Which operators carry a lower bound: one C=O bond and one lone pair of the cation [OH+]=CCl

The cation CH₂ClO⁺ (SMILES [OH+]=CCl). Bond lengths in Å: O–C 1.25. We keep 6 electrons in 5 atom-centred combinations of RHF/6-31G orbitals, and freeze the other 26. They are 1 = sp(O→C), 2 = sp(C→O), 3 = p(O), 4 = p(C), 5 = p(Cl).

Let a_p and b_p remove an up and a down electron from orbital p, and E_pq = a_p†a_q + b_p†b_q. Then H = Σ h_pq E_pq + ½ Σ (pq|rs) (E_pq E_rs − δ_qr E_ps) is defined by these rounded integrals, with h_pq = h_qp and (pq|rs) = (qp|rs) = (rs|pq). Any others are set to zero. That can drop small repulsion integrals, apart from their mean field, which we add to h. With that and the rounding, this H is only a model of the active space. Energies are in millihartree.
h11 = −3809, h22 = −2963, h33 = −3262, h44 = −2659, h55 = −2152, h12 = −705, h34 = −125, h35 = −2, h45 = −79
(11|11) = 1106, (11|22) = 590, (11|33) = 818, (11|44) = 429, (11|55) = 214, (22|22) = 798, (22|33) = 455, (22|44) = 630, (22|55) = 271, (33|33) = 824, (33|44) = 361, (33|55) = 195, (44|44) = 649, (44|55) = 285, (55|55) = 550
(12|12) = 18, (13|13) = 85, (14|14) = 2, (23|23) = 6, (24|24) = 71, (34|34) = 4, (45|45) = 3
(11|12) = 15, (11|34) = −7, (11|35) = 5, (11|45) = −7, (22|12) = 43, (22|34) = 4, (22|45) = −12, (33|12) = −3, (33|34) = −13, (33|35) = 4, (33|45) = −5, (44|12) = 15, (44|34) = −4, (44|45) = −8, (55|34) = −2, (55|35) = 3
(12|34) = 6, (13|14) = 3, (13|23) = 6, (13|24) = 21, (13|25) = −2, (14|23) = 3, (14|24) = 4, (23|24) = 11, (24|25) = −5

E₀ is the lowest energy of this finite-basis H for 6 electrons with total spin 0. ⟨H⟩ is linear in the moments γ_pq = ⟨E_pq⟩ and Γ(pq|rs) = ⟨E_pq E_rs⟩ − δ_qr γ_ps, the spin-free one- and two-electron reduced density matrices (RDMs). As H is real, we can take the state to be real, with γ_pq = γ_qp and Γ(pq|rs) = Γ(rs|pq) = Γ(qp|sr). Minimizing ⟨H⟩ over all values of the moments that meet a chosen set of necessary conditions is a semidefinite program, and gives a lower bound (the variational 2-RDM method, or bootstrap).

Our operators are the excitations E_pq, the triplet excitations M_pq = √6 b_p†a_q, the singlet pairs S_pq = b_q a_p + b_p a_q, the triplet pairs T_pq = √6 a_q a_p, the hole pairs S† and T†, and c_p = √2 a_p and c†. The square roots only clear fractions. Averaging a state over all directions of its spin leaves γ and Γ unchanged, so we always do so, for trial states too. Then γ and Γ determine the averages of our operators' products. Normal ordering gives
⟨E_pq†E_rs⟩ = δ_pr γ_qs + Γ(qp|rs)
⟨M_pq†M_rs⟩ = 3δ_pr γ_qs − Γ(qp|rs) − 2Γ(qs|rp)
⟨S_pq†S_rs⟩ = Γ(pr|qs) + Γ(ps|qr)
⟨T_pq†T_rs⟩ = Γ(pr|qs) − Γ(ps|qr)
For holes, add 2δ_pq w_rs + 2δ_rs w_pq − δ_ps w_rq − δ_rq w_ps to each Γ(pq|rs), where w = δ − γ.

The N-representability conditions that we impose are:
- Sum rules, two for the number of electrons and one for the total spin: R = Σ γ_pp − 6, R_pq = Σ_r Γ(pq|rr) − 5γ_pq and V_pq = Σ_r Γ(pr|rq) + γ_pq are zero.
- Box bounds: 0 ≤ γ_pp ≤ 2, 0 ≤ Γ(pp|qq) ≤ 4, and any other γ is within ±1 and Γ within ±2.
- ⟨A†A⟩ ≥ 0 for each single operator A above.
- The square O†O has ⟨O†O⟩ ≥ 0 for every real combination O of the operators in a chosen basis, so that their moment matrix ⟨A†B⟩ is positive semidefinite. It has a block for each type of operator, and the constant 1 counts as type E. Complete blocks give the P (S, T), Q (S†, T†) and G (E, M) conditions.

This H is small enough to diagonalize, so we do that first. To make a trial state, we take the main kets of the exact lowest state, and optimize and round their amplitudes. This trial state, which we don't normalize, gives an upper bound. In its kets, pq creates the singlet pair a_p†b_q† + a_q†b_p†, and pp creates a_p†b_p†.
ψ = 200|11 33 55⟩ + 195|12 33 55⟩ + 163|11 34 55⟩ + 146|22 33 55⟩ + 126|12 34 55⟩ + 84|11 33 45⟩ + 78|12 33 45⟩ + 69|22 34 55⟩ − 59|11 35 44⟩ + 56|11 44 55⟩ + 56|22 33 45⟩ − 43|12 35 44⟩ + 32|12 44 55⟩ − 22|22 35 44⟩ + 18|11 33 44⟩ + 16|12 33 44⟩ + 14|22 44 55⟩ + 11|22 33 44⟩ + 9|13 24 55⟩ − 8|11 22 55⟩ − 5|33 44 55⟩ − 2|11 22 45⟩ − 2|13 25 44⟩
Its energy is U ≈ −12917.144, and its correlation energy, counted from the determinant of its most occupied natural orbitals, is 48. The orbitals hold 1.24, 0.76, 1.55, 0.64 and 1.81 electrons. By the gap we mean U minus the lower bound, and by a gain or loss a rise or fall of the lower bound. We also use E₀ to judge our progress and decide when to stop.

We start with all 111 operators in the basis. The bound is then −12918.225, and the gap is 1.081. Adding the T1 and T2 conditions as well, ⟨O†O + OO†⟩ ≥ 0 for every cubic O, would leave 0.116. The question is which of our operators the bound needs, if we let the gap grow to a limit of about 11. Choices are made before rounding, and ties or very near ties are broken arbitrarily. Gains, losses and computed bounds follow from the rounded gaps, so a very small gain or loss shows as zero. Moments, matrix entries, weights and other diagnostics are each rounded from unrounded values, so they can disagree in the last digits, or show as zero when small. Numbers are computed in floating point unless they are called proved. Proved bounds are rounded outwards, and the windows between them come from the printed numbers, as do percentages. By the minimizer we mean the optimal moments, taken near their analytic centre if they aren't unique.

Leaving aside the smallest blocks:
block | operators | gap without it | gap with no other block
E | 26 | 90.4 | 56.7
M | 25 | 2.672 | 140.2
S | 15 | 1.917 | 899
S† | 15 | 4.32 | 489
T | 10 | 1.081 | 1526
T† | 10 | 1.880 | 1377

The dual solution is a certificate: it writes ⟨H⟩ as the bound plus nonnegative terms, such as weighted squares. A term's slack is its value in ψ, so the slacks add up to the gap and show where the bound, or ψ, falls short. In a tight certificate, an operator's square can therefore have a large weight only if the operator nearly annihilates ψ. A certificate's split into squares isn't unique, so squares that we quote in different places can come from different splits.

These are some of the certificate's main squares:
weight | operator | slack
334 | E11 − 0.78 E12 + 0.45 E21 − 1.08 + … | 0.27
150 | E42 + 0.5 E31 − 0.39 E13 − 0.34 E41 + … | 0.20
82 | S12† + 0.76 S11† + 0.43 S22† + 0.31 S33† + … | 0.01
51 | M11 − 0.78 M34 + 0.74 M33 + 0.56 M22 + … | 0.06
34 | M22 + 0.78 M12 + 0.66 M44 + 0.44 M33 + … | 0.03
The operator E11 − 1.3 E12 takes an electron from the antibonding combination of sp(O→C) and sp(C→O), φ1 − 1.3φ2 (where φ_p is orbital p), which holds only 0.016 electrons. So its square averages to only 0.064 in ψ, against 2.0 for E11 alone.
The operator E42 − 0.8 E41 takes an electron from the antibonding combination of sp(C→O) and sp(O→C), φ2 − 0.8φ1, which holds only 0.016 electrons. So its square averages to only 0.022 in ψ, against 0.52 for E42 alone.
The operator S12† + 0.8 S22† puts an electron into the bonding combination of sp(O→C) and sp(C→O), φ1 + 0.8φ2, which already holds 1.98 electrons. So its square averages to only 0.023 in ψ, against 1.0 for S12† alone.

Losses from leaving out sum rules instead: the R_pp → 0.000; the other R_pq → 0.000; the spin rules → 0.302; all but R → 0.901.

We first remove the whole of blocks T, c and c†, which leaves a gap of 1.081. We then try removing each operator in turn, and drop E53, E55, M13, M14, M15, M23, M24, M25, M31, M32, M41, M42, M51, M52, M55, S13, S14, S15, S23, S24, S25, S15†, T13†, T14†, T15†, T23†, T24† and T25†, which add little. That leaves a gap of 1.094. From here we remove one operator at a time. Removing an operator is like adding an infinite ε to its diagonal entry in the moment matrix. As ε grows, the bound falls at the rate Z, the operator's diagonal entry in the certificate's Gram matrix. But Z shrinks as other operators take over, at first over the range r = −Z/(dZ/dε). So Zr is a rough guide to the loss. It is usually too low, and far too low if the others can't take over fully. One extra solve gives Z and r for every operator, from the interior-point solver's Hessian on the central path at a barrier weight of gap/200. The first time, we try every removal by solving again. After that we try the four with the least Zr, five at random, and those that lost least when last tried. We take the one that loses least, and the tables show it with a random sample of the others that we tried.

Next we remove S45†, which leaves a gap of 1.124.

With 62 operators left, the gap is 1.124. We try 14 removals, and show 6.
operator | Z | r | Zr | loss
E52 | 24 | 0.0022 | 0.053 | 0.163
M33 | 43 | 0.0029 | 0.12 | 0.219
M44 | 51 | 0.0019 | 0.10 | 0.252
M54 | 14 | 0.0071 | 0.10 | 0.282
S55 | 0.24 | 0.15 | 0.036 | 0.141
S35† | 5.3 | 0.0018 | 0.010 | 0.023
We remove S35†, which puts a singlet pair into p(O) and p(Cl).
The new minimizer has Γ(33|33) = 1.119 (1.125 in ψ). For A = S33†, B = S35†, C = S12† and D = S22†,
⟨A†A⟩ = 4 − 4γ33 + 2Γ(33|33) = 0.0648
⟨A†B⟩ = −2γ35 + 2Γ(33|35) = 0.0778, ⟨B†B⟩ = 2 − γ33 − γ55 + Γ(33|55) + Γ(35|53) = 0.0925
⟨A†C⟩ = 2Γ(13|23) = 0.0215, ⟨B†C⟩ = Γ(13|25) + Γ(15|23) = −0.0021, ⟨C†C⟩ = 2 − γ11 − γ22 + Γ(11|22) + Γ(12|21) = 1.042
⟨A†D⟩ = 2Γ(23|23) = −0.0237, ⟨B†D⟩ = 2Γ(23|25) = −0.0038, ⟨C†D⟩ = −2γ12 + 2Γ(12|22) = −1.214, ⟨D†D⟩ = 4 − 4γ22 + 2Γ(22|22) = 1.440
So O = A − 0.8B − 0.27C − 0.2D has ⟨O†O⟩ = −0.0023, against 0.0015 in ψ.

With 61 operators left, the gap is 1.147. We try 11 removals, and show 8.
operator | Z | r | Zr | loss
E42 | 145 | 0.0083 | 1.2 | 1.119
E51 | 17 | 0.0035 | 0.060 | 0.306
M44 | 55 | 0.0024 | 0.13 | 0.287
M53 | 14 | 0.0026 | 0.036 | 0.319
S12 | 57 | 0.0080 | 0.46 | 0.931
S35 | 0.49 | 0.087 | 0.043 | 0.110
S25† | 3.7 | 0.0043 | 0.016 | 0.066
T45† | 69 | 0.00023 | 0.016 | 0.132
We remove S25†, which puts a singlet pair into sp(C→O) and p(Cl).
The new minimizer has Γ(12|35) = −0.229 (−0.236 in ψ; coefficient 0 in ⟨H⟩) and Γ(15|42) = −0.236 (−0.243 in ψ; coefficient 0 in ⟨H⟩). For A = S13†, B = S25†, C = S14† and D = S23†,
⟨A†A⟩ = 2 − γ11 − γ33 + Γ(11|33) + Γ(13|31) = 0.1166
⟨A†B⟩ = Γ(12|35) + Γ(15|32) = −0.1045, ⟨B†B⟩ = 2 − γ22 − γ55 + Γ(22|55) + Γ(25|52) = 0.1215
⟨A†C⟩ = −γ34 + Γ(11|34) + Γ(13|41) = −0.2473, ⟨B†C⟩ = Γ(12|45) + Γ(15|42) = 0.2616, ⟨C†C⟩ = 2 − γ11 − γ44 + Γ(11|44) + Γ(14|41) = 0.573
⟨A†D⟩ = −γ12 + Γ(12|33) + Γ(13|32) = −0.1985, ⟨B†D⟩ = −γ35 + Γ(22|35) + Γ(23|52) = 0.1941, ⟨C†D⟩ = Γ(12|43) + Γ(13|42) = 0.429, ⟨D†D⟩ = 2 − γ22 − γ33 + Γ(22|33) + Γ(23|32) = 0.342
So O = A − B + 0.5C + 0.5D has ⟨O†O⟩ = −0.011, against 0.0032 in ψ.

Next we remove S33, which leaves a gap of 1.309.

With 59 operators left, the gap is 1.309. We try 10 removals, and show 7.
operator | Z | r | Zr | loss
E21 | 76 | 0.079 | 6.0 | 8.76
E43 | 3.9 | 0.16 | 0.62 | 1.260
M22 | 52 | 0.0025 | 0.13 | 0.143
S34 | 0.43 | 0.056 | 0.024 | 0.108
S35 | 0.090 | 0.17 | 0.015 | 0.029
S55 | 0.20 | 0.21 | 0.042 | 0.152
T45† | 71 | 0.00028 | 0.020 | 0.172
We remove S35, which takes a singlet pair from p(O) and p(Cl).

Next we remove S34, which leaves a gap of 1.440.

With 57 operators left, the gap is 1.440. We try 11 removals, and show 7.
operator | Z | r | Zr | loss
E31 | 131 | 0.0068 | 0.89 | 1.304
E51 | 18 | 0.0028 | 0.050 | 0.325
E54 | 27 | 0.00089 | 0.024 | 0.171
M21 | 6.3 | 0.033 | 0.21 | 1.182
S22 | 42 | 0.027 | 1.1 | 0.792
S33† | 41 | 0.0062 | 0.25 | 1.300
T45† | 66 | 0.00054 | 0.036 | 0.123
We remove T45†, which puts a triplet pair into p(C) and p(Cl). That makes the constant matter more: its loss rises from 0.668 to 0.892.
The new minimizer has γ44 = 0.648 (0.643 in ψ) and Γ(14|25) = 0.007 (0.002 in ψ; coefficient 0 in ⟨H⟩). For A = T12† and B = T45†,
⟨A†A⟩ = 6 − 3γ11 − 3γ22 + Γ(11|22) − Γ(12|21) = 0.000
⟨A†B⟩ = Γ(14|25) − Γ(15|24) = 0.0045, ⟨B†B⟩ = 6 − 3γ44 − 3γ55 + Γ(44|55) − Γ(45|54) = 0
So O = A − B has ⟨O†O⟩ = −0.0090, against 0.0020 in ψ.

Next we remove these, with the gap after each: M22 → 1.698; S44† → 1.843; S55 → 1.994.

With 53 operators left, the gap is 1.994. We try 8 removals, and show 7.
operator | Z | r | Zr | loss
E23 | 15 | 0.014 | 0.21 | 1.15
E51 | 13 | 0.0057 | 0.074 | 0.918
M44 | 6.5 | 0.022 | 0.14 | 0.311
M45 | 1.2 | 0.12 | 0.14 | 0.312
S14† | 9.0 | 0.012 | 0.11 | 0.358
T12† | 145 | 0.0029 | 0.42 | 0.370
T35† | 30 | 0.00081 | 0.024 | 0.140
We remove T35†, which puts a triplet pair into p(O) and p(Cl).
The new minimizer has Γ(15|23) = −0.012 (−0.003 in ψ; coefficient 0 in ⟨H⟩) and Γ(33|55) = 2.747 (2.759 in ψ). For A = T12† and B = T35†,
⟨A†A⟩ = 6 − 3γ11 − 3γ22 + Γ(11|22) − Γ(12|21) = 0.000
⟨A†B⟩ = Γ(13|25) − Γ(15|23) = 0.0054, ⟨B†B⟩ = 6 − 3γ33 − 3γ55 + Γ(33|55) − Γ(35|53) = 0
So O = A − B has ⟨O†O⟩ = −0.011, against 0.0011 in ψ.

Next we remove these, with the gap after each: T12† → 2.370; T34† → 2.370; S45 → 2.464; M45 → 2.696; S14† → 3.01.

With 47 operators left, the gap is 3.01. We try 11 removals, and show 7.
operator | Z | r | Zr | loss
E25 | 3.2 | 0.032 | 0.10 | 0.36
E51 | 13 | 0.0072 | 0.094 | 0.98
M43 | 2.1 | 0.19 | 0.40 | 1.75
S11 | 7.0 | 0.031 | 0.22 | 0.37
S12 | 44 | 0.016 | 0.70 | 0.51
S13† | 58 | 0.033 | 1.9 | 1.52
S24† | 1.3 | 0.093 | 0.12 | 0.22
We remove S24†, which puts a singlet pair into sp(C→O) and p(C).
The new minimizer has Γ(12|34) = 0.589 (0.613 in ψ; coefficient 12 in ⟨H⟩, counting every term with this moment). For A = S13†, B = S23† and C = S24†,
⟨A†A⟩ = 2 − γ11 − γ33 + Γ(11|33) + Γ(13|31) = 0.1171
⟨A†B⟩ = −γ12 + Γ(12|33) + Γ(13|32) = −0.1998, ⟨B†B⟩ = 2 − γ22 − γ33 + Γ(22|33) + Γ(23|32) = 0.341
⟨A†C⟩ = Γ(12|34) + Γ(14|32) = 0.260, ⟨B†C⟩ = −γ34 + Γ(22|34) + Γ(23|42) = −0.488, ⟨C†C⟩ = 2 − γ22 − γ44 + Γ(22|44) + Γ(24|42) = 0.78
So O = A + 0.9B + 0.2C has ⟨O†O⟩ = −0.0068, against 0.0027 in ψ.

Next we remove these, with the gap after each: S44 → 3.51; S11 → 3.75; S12 → 3.75; S22 → 3.75; S22† → 4.14.

With 41 operators left, the gap is 4.14. We try 13 removals, and show 8.
operator | Z | r | Zr | loss
1 | 2038 | 0.0019 | 3.9 | 7.91
E11 | 765 | 0.023 | 18 | 36.7
E25 | 6.0 | 0.050 | 0.30 | 0.99
E43 | 3.6 | 0.21 | 0.76 | 1.92
E45 | 2.7 | 0.082 | 0.22 | 7.23
M44 | 4.7 | 0.066 | 0.31 | 0.67
S11† | 28 | 0.0060 | 0.17 | 2.29
S34† | 6.7 | 0.31 | 2.1 | 2.71
We remove M44, which flips the spin in p(C).
The new minimizer has Γ(44|55) = 1.059 (1.045 in ψ) and Γ(45|54) = −0.300 (−0.317 in ψ; coefficient 3 in ⟨H⟩). For A = M54, B = M44 and C = M35,
⟨A†A⟩ = 3γ44 − 2Γ(44|55) − Γ(45|54) = 0.154
⟨A†B⟩ = −3Γ(44|45) = −0.494, ⟨B†B⟩ = 3γ44 − 3Γ(44|44) = 1.57
⟨A†C⟩ = −3Γ(35|45) = 0.092, ⟨B†C⟩ = −2Γ(34|45) − Γ(35|44) = −0.70, ⟨C†C⟩ = 3γ55 − 2Γ(33|55) − Γ(35|53) = 1.22
So O = A + 0.4B + 0.14C has ⟨O†O⟩ = −0.019, against 0.0061 in ψ.

With 40 operators left, the gap is 4.81. We try 10 removals, and show 6.
operator | Z | r | Zr | loss
E15 | 10 | 0.039 | 0.39 | 0.72
E22 | 205 | 0.027 | 5.5 | 43.5
E34 | 63 | 0.20 | 13 | 6.95
E51 | 17 | 0.013 | 0.22 | 1.07
M53 | 12 | 0.019 | 0.23 | 2.19
S12† | 13 | 0.013 | 0.17 | 0.82
We remove E15, which moves an electron from p(Cl) to sp(O→C).
The new minimizer has Γ(25|25) = −0.034 (0.000 in ψ; coefficient 0 in ⟨H⟩) and γ55 = 1.793 (1.811 in ψ). For A = E52, B = E15, C = E25 and D = E41,
⟨A†A⟩ = γ22 + Γ(25|52) = 0.075
⟨A†B⟩ = Γ(15|25) = −0.004, ⟨B†B⟩ = γ55 + Γ(15|51) = 0.681
⟨A†C⟩ = Γ(25|25) = −0.034, ⟨B†C⟩ = Γ(15|52) = −0.858, ⟨C†C⟩ = γ55 + Γ(25|52) = 1.109
⟨A†D⟩ = Γ(14|52) = −0.247, ⟨B†D⟩ = Γ(14|15) = 0.000, ⟨C†D⟩ = Γ(14|25) = 0.026, ⟨D†D⟩ = γ11 + Γ(14|41) = 0.83
So O = A + 0.6B + 0.5C + 0.3D has ⟨O†O⟩ = −0.022, against 0.017 in ψ.

With 39 operators left, the gap is 5.53. We try 15 removals, and show 7.
operator | Z | r | Zr | loss
E14 | 49 | 0.032 | 1.6 | 8.91
E23 | 12 | 0.032 | 0.38 | 12.47
E25 | 3.8 | 0.10 | 0.38 | 1.16
E43 | 3.9 | 0.23 | 0.90 | 2.22
E52 | 36 | 0.011 | 0.40 | 3.72
M21 | 36 | 0.23 | 8.3 | 12.16
S12† | 17 | 0.019 | 0.32 | 1.12
We remove S12†, which puts a singlet pair into sp(O→C) and sp(C→O). That makes the constant matter more: its loss rises from 9.15 to 93.8.
The new minimizer has Γ(13|13) = −0.05 (−0.01 in ψ; coefficient 85 in ⟨H⟩). For A = S11†, B = S33† and C = S12†,
⟨A†A⟩ = 4 − 4γ11 + 2Γ(11|11) = 0.47
⟨A†B⟩ = 2Γ(13|13) = −0.093, ⟨B†B⟩ = 4 − 4γ33 + 2Γ(33|33) = 0.07
⟨A†C⟩ = −2γ12 + 2Γ(11|12) = −0.692, ⟨B†C⟩ = 2Γ(13|23) = 0.00, ⟨C†C⟩ = 2 − γ11 − γ22 + Γ(11|22) + Γ(12|21) = 1.04
So O = A + 0.8B + 0.6C has ⟨O†O⟩ = −0.090, against 0.044 in ψ.

Next we remove these, with the gap after each: E25 → 7.61; S13† → 8.68; S23† → 8.68.

With 35 operators left, the gap is 8.68. We try 13 removals, and show 6.
operator | Z | r | Zr | loss
E12 | 170 | 0.14 | 24 | 84.6
E24 | 49 | 0.10 | 4.9 | 161.8
E51 | 22 | 0.037 | 0.81 | 2.85
M11 | 156 | 0.87 | 136 | 25.6
M53 | 11 | 0.024 | 0.26 | 2.37
S55† | 112 | 0.054 | 6.0 | 1.33
We remove S55†, which puts a singlet pair into p(Cl).
The new minimizer has Γ(55|55) = 1.56 (1.63 in ψ) and Γ(35|35) = −0.006 (0.013 in ψ; coefficient 0 in ⟨H⟩). For A = S55†, B = S33† and C = S34†,
⟨A†A⟩ = 4 − 4γ55 + 2Γ(55|55) = 0
⟨A†B⟩ = 2Γ(35|35) = −0.013, ⟨B†B⟩ = 4 − 4γ33 + 2Γ(33|33) = 0.07
⟨A†C⟩ = 2Γ(35|45) = −0.10, ⟨B†C⟩ = −2γ34 + 2Γ(33|34) = −0.21, ⟨C†C⟩ = 2 − γ33 − γ44 + Γ(33|44) + Γ(34|43) = 0.74
So O = A + 0.7B + 0.3C has ⟨O†O⟩ = −0.066, against 0.0014 in ψ.

Every removal that we try now would take the gap past our limit, so we stop. A check of all the removals shows that the cheapest, of M35, would raise it to 11.63. We end with these 34 operators, for which the bound is −12927.15 and the gap is 10.01:
Block E: all but E15, E25, E53 and E55
Block M: M11, M12, M21, M33, M34, M35, M43, M53, M54
Block S†: S11†, S33†, S34†

Losses don't add. Two operators that can stand in for each other lose more together than the sum, and two that need each other lose less. We try a random 40 of the 425 pairs that share an orbital or a block. These are the three that lose most relative to the sum, the two that lose least, and three more at random:
A | B | without A | without B | without both
1 | E33 | 121.1 | 103.0 | 181.8
1 | E35 | 121.1 | 3.55 | 138.9
E12 | E32 | 84.0 | 23.7 | 107.5
E13 | E41 | 15.37 | 9.90 | 28.5
E14 | E42 | 20.3 | 152.6 | 161.3
E22 | E52 | 46.7 | 29.1 | 157.2
E31 | E35 | 4.98 | 3.55 | 27.8
M33 | S33† | 3.03 | 3.79 | 16.16

The sum-of-squares certificate for the conditions that we chose, rounded to rational numbers and verified in exact arithmetic, proves E₀ ≥ −12927.16. These are some of its main squares:
weight | operator | slack
953 | E11 − 0.32 E12 + 0.3 E33 − 1.89 + … | 1.3
251 | E22 + 0.53 E12 + 0.35 E44 − 1.25 + … | 0.5
169 | E42 + 0.5 E31 − 0.3 E41 + 0.3 E32 + … | 1.0
158 | M11 − 0.6 M12 + 0.53 M21 − 0.24 M34 + … | 0.9
78 | E44 + 0.69 E34 − 0.27 E45 − 0.87 + … | 0.4
75 | E14 + 0.71 E24 − 0.45 E13 − 0.33 E23 + … | 1.2
The operator E12 − 0.8 E11 takes an electron from the antibonding combination of sp(C→O) and sp(O→C), φ2 − 0.8φ1, which holds only 0.016 electrons. So its square averages to only 0.037 in ψ, against 1.3 for E12 alone.

With the trial state, we have proved −12927.16 ≤ E₀ ≤ −12917.14, a window of 10.02, or 21% of ψ's correlation energy. Our earlier diagonalization gave E₀ ≈ −12917.24, so the lower bound is off by 9.92 and the upper by 0.10.